OH⁸⁺ at a bond length of 0.6: bounding the mean distance from the nucleus of charge 8 from both sides by a moment bootstrap

An electron moves around two fixed nuclei on the z axis: A, of charge 8, at z = −0.3, and B, of charge 1, at z = 0.3. Its distances are a from A and b from B. E is the ground-state energy. In atomic units, without the constant Coulomb energy between A and B,
  H = −∇²/2 + V, with V = −8/a − 1/b.
Take it as known from a trial state that E ≤ −33.671. The trial state's other means are not bounds, however. The task is to bound the mean distance from the nucleus of charge 8 in the exact state, without a basis set.

The configurations are |a − b| ≤ 0.6 ≤ a + b. Let c = (a² + b² − 0.36)/(2ab), the cosine of the angle between the directions to A and B. The lowest state is unique and has no nodes, so it is a function of a and b. With Δ = ∇²,
  |∇a|² = 1, |∇b|² = 1, ∇a·∇b = c, Δa = 2/a, Δb = 2/b.
The quantity to bound is the mean of O = a. In the trial state, which comes from a large variational calculation, this mean is about 0.1876 (computed).

Let ψ be the lowest state, ⟨X⟩ the mean of X with weight |ψ|², and g = ∇ ln ψ. For any function f, ⟨f(H − E)⟩ = 0, which after integrating by parts reads
  ⟨f|g|²/2 + f(V − E) − Δf/4⟩ = 0.
For any vector field Y, integrating by parts gives
  ⟨Y·g + div Y/2⟩ = 0,
where div(h∇v) = ∇h·∇v + hΔv. Here Y and ∇f must stay bounded near the charges, have no jumps, and grow at most like a power, so that no boundary term is left. The bootstrap keeps a few of these identities, forgets that they come from a wave function, and allows any probability distribution of the configuration and of g that satisfies them. The bound is the most extreme mean of any allowed distribution. An identity that this distribution already satisfies can't improve it alone. One that it violates may not either, if other distributions tie with it. To prove a bound, add the identities with multipliers, so that f and Y become sums. Completing the square in g gives
  ⟨f(V − E) − Δf/4 + div Y/2 − |Y|²/(2f)⟩ ≤ 0, provided that f ≥ 0.
As f ≥ 0, this stays true with E raised to −33.671. Call the function in these brackets U. Then if O + U ≥ C everywhere, ⟨O⟩ ≥ C, and if O − U ≤ C everywhere, ⟨O⟩ ≤ C. “Proved” means that this was verified rigorously for all configurations by Bernstein subdivision. Proved bounds are rounded outwards. Limits are for ε → 0⁺, and a vanishing probability can still add to a mean that is large there. The distributions are rounded, so they meet even the kept identities only to within about 3% of their terms.

Each round scans a list of 26 simple identities (28 for the upper bound) for single additions, taking each f with its matching Y. It also looks for groups, by adding all the identities up to some degree and, if they gain, dropping the least useful in turn. It sets aside additions that gain too little, are numerically doubtful, or would bring more than 6 new identities or 14 in all. Of the rest it keeps the one with the largest estimate of ln(old gap/new gap)/(n + 1), even if another has a better bound. Here n is the number of identities added, and the gap is to the trial state's mean of O. Any other additions shown are picked afterwards, and only if their bounds are worse and don't nearly tie. The tests on the distributions also come afterwards, and play no part in the choice.

First the lower bound. Start with (1), (2) and (3):
  (1) f = 1: ⟨|g|²⟩/2 − 8⟨1/a⟩ − ⟨1/b⟩ − E = 0.
  (2) Y = ∇a: ⟨∇a·g⟩ + ⟨1/a⟩ = 0.
  (3) Y = ∇b: ⟨∇b·g⟩ + ⟨1/b⟩ = 0.
With f = 0.0018 and Y = 0.02∇a + 0.002∇b, ⟨O⟩ ≥ 0.076 is proved.
The allowed distribution with the smallest ⟨O⟩ is about this one (computed), which no wave function has:
  probability 1 at a = 0.079, b = 0.679 (on the axis, on the side of A), with g = −11.1∇a − 1.1∇b
  probability 11ε at a = 0.6 + ε, b = ε (at B), with g = −11.1∇a − 1.1∇b

Round 1. Some of the candidate identities, tested on this distribution with E = −33.671:
  (4) f = b: ⟨b|g|²⟩/2 − ⟨1/b⟩/2 − 1 − 8⟨b/a⟩ − E⟨b⟩ = 0.
    Here the left side is 50.5 − 6.2 − 1.0 − 68.8 + 22.9 ≈ −2.6.
  (5) Y = b∇a: ⟨b∇a·g⟩ + ⟨b/a⟩ + ⟨c⟩/2 = 0.
    Here the left side is −8.28 + 8.59 + 0.50 ≈ 0.81.
  (6) Y = b∇b: ⟨b∇b·g⟩ + 3/2 = 0.
    Here the left side is −8.28 + 1.50 ≈ −6.78.
  (7) f = a: ⟨a|g|²⟩/2 − ⟨1/a⟩/2 − 8 − ⟨a/b⟩ − E⟨a⟩ = 0.
    Here the left side is 5.88 − 6.33 − 8.00 − 6.72 + 2.66 ≈ −12.51.
  (8) f = b²: ⟨b²|g|²⟩/2 − 3/2 − 8⟨b²/a⟩ − ⟨b⟩ − E⟨b²⟩ = 0.
    Here the left side is 34.3 − 1.5 − 46.7 − 0.7 + 15.5 ≈ 0.9.
  (9) Y = b²∇a: ⟨b²∇a·g⟩ + ⟨b²/a⟩ + ⟨bc⟩ = 0.
    Here the left side is −5.62 + 5.84 + 0.68 ≈ 0.90.
  (10) Y = b²∇b: ⟨b²∇b·g⟩ + 2⟨b⟩ = 0.
    Here the left side is −5.62 + 1.36 ≈ −4.26.
  (11) Y = a∇a: ⟨a∇a·g⟩ + 3/2 = 0.
    Here the left side is −0.96 + 1.50 ≈ 0.54.
  (12) Y = a∇b: ⟨a∇b·g⟩ + ⟨a/b⟩ + ⟨c⟩/2 = 0.
    Here the left side is −0.96 + 6.72 + 0.50 ≈ 6.26.
  (13) f = a²: ⟨a²|g|²⟩/2 − 3/2 − ⟨a²/b⟩ − 8⟨a⟩ − E⟨a²⟩ = 0.
    Here the left side is 0.46 − 1.50 − 3.97 − 0.63 + 0.21 ≈ −5.43.
  (14) Y = a²∇a: ⟨a²∇a·g⟩ + 2⟨a⟩ = 0.
    Here the left side is −0.076 + 0.158 ≈ 0.082.
  (15) Y = a²∇b: ⟨a²∇b·g⟩ + ⟨a²/b⟩ + ⟨ac⟩ = 0.
    Here the left side is −0.08 + 3.97 + 0.08 ≈ 3.97.
Adding identities to those kept so far would give (computed):
  (4), (5), (6) and (7): ⟨O⟩ ≥ 0.158
  (8), (9) and (10): ⟨O⟩ ≥ 0.109
  (7), (11) and (12): ⟨O⟩ ≥ 0.137
  (13), (14) and (15): ⟨O⟩ ≥ 0.115
Keep (4), (5), (6) and (7). Leaving one of them out would give, for example (computed):
  (4), (5) and (7) alone: ⟨O⟩ ≥ 0.148
  (4), (5) and (6) alone: ⟨O⟩ ≥ 0.117
With f = 0.0191 − 0.011a + 0.0395b and Y = (0.13 + 0.35b)∇a + (0.033 − 0.016b)∇b, ⟨O⟩ ≥ 0.157 is proved.
The allowed distribution with the smallest ⟨O⟩ is about this one (computed), which no wave function has:
  probability 0.968 at a = 0.115, b = 0.609 (on the side of A), with g = −8.19∇a − 0.56∇b
  probability 0.032 at a = 0.642, b = 0.042 (on the axis, on the side of B), with g = −10.6∇a − 2.4∇b
  probability 0.026ε at a = 1/ε + 0.6, b = 1/ε (far away, on the axis, on the side of B), with g = −12.3∇a + 0.56∇b

Round 2. Some of the candidate identities, tested on this distribution with E = −33.671:
  (16) f = a³: ⟨a³|g|²⟩/2 − 3⟨a⟩ − ⟨a³/b⟩ − 8⟨a²⟩ − E⟨a³⟩ = 0.
    Here the left side tends to +∞.
  (17) Y = a³∇a: ⟨a³∇a·g⟩ + 5⟨a²⟩/2 = 0.
    Here the left side tends to −∞.
  (18) Y = a³∇b: ⟨a³∇b·g⟩ + ⟨a³/b⟩ + 3⟨a²c⟩/2 = 0.
    Here the left side tends to −∞.
  (8) as above.
    Here the left side tends to +∞.
  (9) as above.
    Here the left side tends to −∞.
  (10) as above.
    Here the left side tends to −∞.
  (13) as above.
    Here the left side tends to +∞.
  (14) as above.
    Here the left side tends to −∞.
  (15) as above.
    Here the left side tends to −∞.
Adding identities to those kept so far would give (computed):
  (16), (17) and (18): ⟨O⟩ ≥ 0.1789
  (8), (9) and (10): ⟨O⟩ ≥ 0.1687
  (13), (14) and (15): ⟨O⟩ ≥ 0.1778
Keep (16), (17) and (18). Leaving one of them out would give, for example (computed):
  (16) and (17) alone: ⟨O⟩ ≥ 0.1708
  (16) and (18) alone: ⟨O⟩ ≥ 0.1782
With f = 0.03314 − 0.0147a + 0.0092b + 0.003a³ and Y = (0.254 + 0.08b − 0.12a³)∇a + (0.0081 − 0.003b + 0.1a³)∇b, ⟨O⟩ ≥ 0.1787 is proved.
The allowed distribution with the smallest ⟨O⟩ is about this one (computed), which no wave function has:
  probability 0.75499998 at a = 0.176, b = 0.562 (on the side of A), with g = −8.35∇a − 0.19∇b
  probability 0.16 at a = 0.04, b = 0.64 (on the axis, on the side of A), with g = −7.94∇a − 0.16∇b
  probability 0.085 at a = 0.45, b = 1.05 (on the axis, on the side of A), with g = −8.97∇a − 0.39∇b
  probability 0.00000002 at a = 30, b = 30 (in the midplane), with g = 40∇a − 33.4∇b
  probability 0.13ε at a = 0.6 + ε, b = ε (at B), with g = −9.13∇a − 1.2∇b

Round 3. Some of the candidate identities, tested on this distribution with E = −33.671:
  (12) as above.
    Here the left side is −0.361 + 0.361 + 0.097 ≈ 0.097.
  (11) as above.
    Here the left side is −1.52 + 1.50 ≈ −0.02.
  (10) as above.
    Here the left side is −1.32 + 1.23 ≈ −0.09.
  (9) as above.
    Here the left side is −3.40 + 3.20 + 0.16 ≈ −0.04.
Adding identities to those kept so far would give (computed):
  (12): ⟨O⟩ ≥ 0.1811
  (11): ⟨O⟩ ≥ 0.1826
  (10): ⟨O⟩ ≥ 0.1795
  (9): ⟨O⟩ ≥ 0.1801
Keep (11). With f = 0.03866 − 0.0453a + 0.0142b + 0.006a³ and Y = (0.283 − 0.24a + 0.12b − 0.04a³)∇a + (0.0113 − 0.003b + 0.04a³)∇b, ⟨O⟩ ≥ 0.1823 is proved.
The allowed distribution with the smallest ⟨O⟩ is about this one (computed), which no wave function has:
  probability 0.7597 at a = 0.18, b = 0.56 (on the side of A), with g = −7.97∇a − 0.26∇b
  probability 0.14 at a = 0.04, b = 0.64 (on the axis, on the side of A), with g = −7.62∇a − 0.2∇b
  probability 0.1 at a = 0.396, b = 0.996 (on the axis, on the side of A), with g = −8.66∇a − 0.31∇b
  probability 0.0003 at a = 1.1, b = 0.5 (on the axis, on the side of B), with g = −6.58∇a − 16.1∇b
  probability 0.13ε at a = 0.6 + ε, b = ε (at B), with g = −10.2∇a − 1.6∇b

Round 4. Some of the candidate identities, tested on this distribution with E = −33.671:
  (19) f = ab: ⟨ab|g|²⟩/2 − ⟨a/b⟩/2 − ⟨b/a⟩/2 − ⟨a⟩ − 8⟨b⟩ − ⟨c⟩/2 − E⟨ab⟩ = 0.
    Here the left side is 4.16 − 0.19 − 2.43 − 0.18 − 4.92 − 0.09 + 4.03 ≈ 0.38.
  (20) Y = ab∇a: ⟨ab∇a·g⟩ + 3⟨b⟩/2 + ⟨ac⟩/2 = 0.
    Here the left side is −0.995 + 0.922 + 0.018 ≈ −0.055.
  (21) Y = ab∇b: ⟨ab∇b·g⟩ + 3⟨a⟩/2 + ⟨bc⟩/2 = 0.
    Here the left side is −0.363 + 0.273 + 0.080 ≈ −0.010.
  (13) as above.
    Here the left side is 1.51 − 1.50 − 0.11 − 1.46 + 1.38 ≈ −0.18.
  (14) as above.
    Here the left side is −0.346 + 0.365 ≈ 0.019.
  (15) as above.
    Here the left side is −0.143 + 0.108 + 0.036 ≈ 0.001.
  (12) as above.
    Here the left side is −0.366 + 0.371 + 0.094 ≈ 0.099.
  (8) as above.
    Here the left side is 13.3 − 1.5 − 24.1 − 0.6 + 13.3 ≈ 0.4.
  (9) as above.
    Here the left side is −3.23 + 3.01 + 0.16 ≈ −0.06.
  (10) as above.
    Here the left side is −1.27 + 1.23 ≈ −0.04.
Adding identities to those kept so far would give (computed):
  (19), (20) and (21): ⟨O⟩ ≥ 0.1836
  (13), (14) and (15): ⟨O⟩ ≥ 0.1845
  (12): ⟨O⟩ ≥ 0.1837
  (8), (9) and (10): ⟨O⟩ ≥ 0.1835
  (9): ⟨O⟩ ≥ 0.1830
Keep (13), (14) and (15). Leaving one of them out would give, for example (computed):
  (13) and (15) alone: ⟨O⟩ ≥ 0.1829
With f = 0.041235 + 0.0083a + 0.00365b − 0.2a² + 0.161a³ and Y = (0.328 − 0.02a + 0.04b − 1.3a² + 1.1a³)∇a + (0.0069 − 0.0045b − 0.004a² + 0.025a³)∇b, ⟨O⟩ ≥ 0.1844 is proved.

Now the upper bound. Start with (1), (2) and (3).
No bound is found with these alone, so the search first adds (13), (14) and (15).
With f = 0.00074 + 0.128a² and Y = (0.006 + 0.9a²)∇a + (0.0001 + 0.13a²)∇b, ⟨O⟩ ≤ 0.2059 is proved.
The allowed distribution with the largest ⟨O⟩ is about this one (computed), which no wave function has:
  probability 0.59 at a = 0.286, b = 0.886 (on the axis, on the side of A), with g = −7.1∇a − 0.96∇b
  probability 0.41 at a = 0.09, b = 0.51 (between A and B, on the side of A), with g = −7.48∇a − 0.65∇b
  probability 0.9ε at a = ε, b = 0.6 + ε (at A), with g = −8.11∇a − 0.14∇b
  probability 0.48ε at a = 0.6 + ε, b = ε (at B), with g = −7.05∇a − ∇b

Round 1. Some of the candidate identities, tested on this distribution with E = −33.671:
  (22) f = a²b: ⟨a²b|g|²⟩/2 − ⟨a²/b⟩/2 − 3⟨b⟩/2 − ⟨a²⟩ − 8⟨ab⟩ − ⟨ac⟩ − E⟨a²b⟩ = 0.
    Here the left side is 1.43 − 0.12 − 1.10 − 0.05 − 1.35 − 0.13 + 1.50 ≈ 0.18.
  (23) Y = a²b∇a: ⟨a²b∇a·g⟩ + 2⟨ab⟩ + ⟨a²c⟩/2 = 0.
    Here the left side is −0.356 + 0.337 + 0.022 ≈ 0.003.
  (24) Y = a²b∇b: ⟨a²b∇b·g⟩ + 3⟨a²⟩/2 + ⟨abc⟩ = 0.
    Here the left side is −0.333 + 0.077 + 0.131 ≈ −0.125.
  (4) as above.
    Here the left side is 21.9 − 1.0 − 1.0 − 37.5 + 24.6 ≈ 7.0.
  (5) as above.
    Here the left side is −5.64 + 4.69 + 0.09 ≈ −0.86.
  (6) as above.
    Here the left side is −2.79 + 1.50 ≈ −1.29.
  (12) as above.
    Here the left side is −1.11 + 0.55 + 0.09 ≈ −0.47.
Adding identities to those kept so far would give (computed):
  (22), (23) and (24): ⟨O⟩ ≤ 0.1922
  (4), (5) and (6): ⟨O⟩ ≤ 0.1993
  (12): ⟨O⟩ ≤ 0.1992
Keep (22), (23) and (24). Leaving one of them out would give, for example (computed):
  (22) and (23) alone: ⟨O⟩ ≤ 0.2015
  (22) and (24) alone: ⟨O⟩ ≤ 0.2042
With f = 0.000112 + 0.124a² and Y = (0.0009 + 0.84a² + 0.2a²b)∇a + (0.0006 + 0.15a² − 0.2a²b)∇b, ⟨O⟩ ≤ 0.1924 is proved.

Round 2. Adding identities to those kept so far would give (computed):
  (6): ⟨O⟩ ≤ 0.1918
  (12): ⟨O⟩ ≤ 0.1914
  (21): ⟨O⟩ ≤ 0.1906
Keep (21). With f = 0.001999 + 0.1242a² + 0.0025a²b and Y = (0.016 + 0.84a² + 0.24a²b)∇a + (0.00019 + 0.134a² + 0.014ab − 0.22a²b)∇b, ⟨O⟩ ≤ 0.1908 is proved.
The allowed distribution with the largest ⟨O⟩ is about this one (computed), which no wave function has:
  probability 0.393 at a = 0.128, b = 0.728 (on the axis, on the side of A), with g = −8.03∇a − 0.26∇b
  probability 0.34 at a = 0.13, b = 0.47 (between A and B, on the side of A), with g = −7.8∇a − 0.38∇b
  probability 0.26 at a = 0.353, b = 0.681 (on the side of A), with g = −7.97∇a − 0.09∇b
  probability 0.007 at a = 0.685, b = 0.085 (on the axis, on the side of B), with g = −6.95∇a − 0.91∇b
  probability 1.5ε at a = ε, b = 0.6 + ε (at A), with g = −8∇a − 0.095∇b
  probability 0.0014ε³ at a = 1/ε, b = 1/ε + 0.6 (far away, on the axis, on the side of A), with g = −96∇a + 88∇b

Round 3. Some of the candidate identities, tested on this distribution with E = −33.671:
  (6) as above.
    Here the left side is −1.88 + 1.50 ≈ −0.38.
  (12) as above.
    Here the left side is −0.482 + 0.354 + 0.092 ≈ −0.036.
  (5) as above.
    Here the left side is −4.98 + 4.87 + 0.09 ≈ −0.02.
  (7) as above.
    Here the left side is 6.04 − 3.97 − 8.00 − 0.35 + 6.43 ≈ 0.15.
  (11) as above.
    Here the left side is −1.52 + 1.50 ≈ −0.02.
Adding identities to those kept so far would give (computed):
  (6) and (12): ⟨O⟩ ≤ 0.1893
  (6): ⟨O⟩ ≤ 0.1905
  (5): ⟨O⟩ ≤ 0.1905
  (7), (11) and (12): ⟨O⟩ ≤ 0.1904
  (12): ⟨O⟩ ≤ 0.1906
Keep (6) and (12). With f = 0.004993 + 0.10492a² + 0.0324a²b and Y = (0.04 + 0.673a² + 0.5a²b)∇a + (0.00445 − 0.04a − 0.0075b + 0.19a² + 0.084ab − 0.29a²b)∇b, ⟨O⟩ ≤ 0.18939 is proved.
One more round was tried, but did not end in a better proved bound.

Together, 0.1844 ≤ ⟨O⟩ ≤ 0.18939.